A massless particle in a potential that changes its power: local-energy bounds for a nonlocal operator

In the continuum in three dimensions (ħ = c = 1), H = |p| + V(r), where |p| = √(−∇²) and V = 30r arctan(r). Bound the lowest level E for ℓ = 0, ℓ = 1 and ℓ = 3. Gaps are relative to the kinetic energy.

Bounds are rounded outwards (lower ones down, upper ones up). Gaps come from the printed numbers.

Dividing out r^ℓ turns each sector into the radial problem in D = 3 + 2ℓ dimensions. The kernel of |p| is negative off the diagonal, so Barta's inequality survives: E ≥ inf L, with L = V + (|p|ψ)/ψ, for any positive ψ. Take ψ = z^h Q(z), with z = a²/(a² + r²), h = (D + 1)/2 and a polynomial Q. Since z^h is the Poisson kernel, |p| acts on it by a derivative in a, and further derivatives give |p|z^(h+j) = z^h Tⱼ(z)/a, with T₀ = 2hz − 1 and Tⱼ₊₁ = Tⱼ + [Tⱼ/2 − (1 − z)(hTⱼ + zTⱼ′)]/(h + j). For each number of terms, a is chosen anew and linear programs choose Q, which is rounded to integers, and interval arithmetic proves each infimum. The tables show L at a few radii, the Ritz upper bound from the same functions, and the gap between the two bounds.

For ℓ = 0, D = 3, and the recursion starts with T₀ = −1 + 4z, T₁ = −1/4 − 2z + 6z², T₂ = −1/8 − z/2 − 3z² + 8z³ and T₃ = −5/64 − z/4 − 3z²/4 − 4z³ + 10z⁴.
- a = 0.4 and Q = 1 give L = V + (−5 + 20z)/2 ≥ 6.5, tightest at r ≈ 0.28. This ψ has ⟨|p|⟩ = 15/4 and ⟨V⟩ ≈ 4.2216.
- a = 0.5 and Q = 1 + 3230z give L = V + (−1617 − 12912z + 38760z²)/Q ≥ 6.76, tightest at r ≈ 0.30.
- a = 0.6 and Q = 1 − 7z + 39z² give L = V + (−55 − 20z − 2120z² + 4160z³)/(8Q) ≥ 6.93, tightest at r ≈ 0.32.
- a = 0.6 and Q = 10 − 63z + 135z² − 52z³ give L = V + (−565 + 8920z − 59520z² + 103040z³ − 41600z⁴)/(48Q) ≥ 7.133, tightest at r ≈ 0 and 0.30.
- a = 0.8 and Q = 316 − 3161z + 12630z² − 24354z³ + 22654z⁴ − 6078z⁵ give L ≥ 7.1517, tightest at r ≈ 0.24 and 0.50.
terms | L(0.05) | L(0.15) | L(0.3) | L(0.6) | L(1.5) | lower | upper | gap | lower bound's time
1 | 7.42 | 6.94 | 6.52 | 10.30 | 42.39 | 6.5 | 7.972 | 31% | 7 ms
2 | 7.45 | 7.13 | 6.77 | 9.43 | 36.45 | 6.76 | 7.188 | 9.1% | 0.1 s
3 | 7.41 | 7.22 | 6.93 | 8.43 | 30.19 | 6.93 | 7.160 | 4.9% | 0.2 s
4 | 7.137 | 7.143 | 7.134 | 7.173 | 43.05 | 7.133 | 7.1573 | 0.52% | 0.3 s
6 | 7.1527 | 7.1521 | 7.1520 | 7.1602 | 34.00 | 7.1517 | 7.15401 | 0.049% | 0.5 s
With up to eight terms Ritz reaches 7.15396, which leaves a gap of 0.048% of the kinetic energy, itself about 4.70.

For ℓ = 1, D = 5, and the recursion starts with T₀ = −1 + 6z, T₁ = −1/6 − 2z + 8z², T₂ = −1/16 − 3z/8 − 3z² + 10z³ and T₃ = −1/32 − 3z/20 − 3z²/5 − 4z³ + 12z⁴.
- a = 0.4 and Q = 1 give L = V + (−5 + 30z)/2 ≥ 9.51, tightest at r ≈ 0.37. This ψ has ⟨|p|⟩ = 25/4 and ⟨V⟩ ≈ 4.3759.
- a = 0.5 and Q = 1 + 3665z give L = V + (−3671 − 43944z + 175920z²)/(3Q) ≥ 9.75, tightest at r ≈ 0.37.
- a = 0.6 and Q = 1 − 10z + 71z² give L = V + (−905 − 150z − 70320z² + 170400z³)/(144Q) ≥ 9.94, tightest at r ≈ 0.38.
- a = 0.6 and Q = 46 − 334z + 783z² − 354z³ give L = V + (−3385 + 84417z − 577032z² + 1109520z³ − 509760z⁴)/(72Q) ≥ 10.218, tightest at r ≈ 0 and 0.38.
- a = 0.8 and Q = 1682 − 17271z + 70521z² − 140646z³ + 134120z⁴ − 39510z⁵ give L ≥ 10.25419, tightest at r ≈ 0.58.
terms | L(0.06) | L(0.2) | L(0.4) | L(0.8) | L(2) | lower | upper | gap | lower bound's time
1 | 12.28 | 10.68 | 9.57 | 16.69 | 64.51 | 9.51 | 10.626 | 17% | 9 ms
2 | 11.54 | 10.59 | 9.78 | 15.50 | 57.74 | 9.75 | 10.301 | 8.2% | 0.2 s
3 | 11.02 | 10.47 | 9.96 | 13.96 | 52.71 | 9.94 | 10.271 | 4.9% | 0.3 s
4 | 10.234 | 10.277 | 10.219 | 10.267 | 66.58 | 10.218 | 10.2598 | 0.62% | 0.3 s
6 | 10.25466 | 10.25539 | 10.25480 | 10.3523 | 67.13 | 10.25419 | 10.25602 | 0.027% | 0.6 s
With up to eight terms Ritz reaches 10.25591, which leaves a gap of 0.026% of the kinetic energy, itself about 6.72.

For ℓ = 3, D = 9, and the recursion starts with T₀ = −1 + 10z, T₁ = −1/10 − 2z + 12z², T₂ = −1/40 − z/4 − 3z² + 14z³ and T₃ = −1/112 − z/14 − 3z²/7 − 4z³ + 16z⁴.
- a = 0.5 and Q = 1 give L = V + (−2 + 20z) ≥ 14.73, tightest at r ≈ 0.43. This ψ has ⟨|p|⟩ = 9 and ⟨V⟩ ≈ 6.7536.
- a = 0.6 and Q = 1 + 3822z give L = V + (−1916 − 38170z + 229320z²)/(3Q) ≥ 14.83, tightest at r ≈ 0.40.
- a = 0.8 and Q = 11 − 40z + 39z² give L = V + (−319 + 7210z − 23880z² + 21840z³)/(32Q) ≥ 15.11, tightest at r ≈ 0.23.
- a = 0.8 and Q = 1 + 5213z − 21997z² + 25047z³ give L = V + (−109765 − 3755260z + 65975040z² − 228561760z³ + 224421120z⁴)/(448Q) ≥ 15.284, tightest at r ≈ 0.40 and 0.70.
terms | L(0.08) | L(0.25) | L(0.5) | L(1) | L(2.5) | lower | upper | gap | lower bound's time
1 | 17.69 | 15.84 | 14.95 | 25.56 | 88.04 | 14.73 | 15.754 | 10% | 5 ms
2 | 16.34 | 15.35 | 15.14 | 24.89 | 83.99 | 14.83 | 15.380 | 5.5% | 0.1 s
3 | 15.15 | 15.12 | 15.26 | 27.23 | 89.94 | 15.11 | 15.486 | 3.8% | 0.2 s
4 | 15.621 | 15.397 | 15.315 | 24.761 | 88.88 | 15.284 | 15.3350 | 0.51% | 0.3 s
With up to eight terms Ritz reaches 15.3317, which leaves a gap of 0.48% of the kinetic energy, itself about 9.99.

The step from ℓ = 0 to ℓ = 1 is between 3.1002 and 3.1043.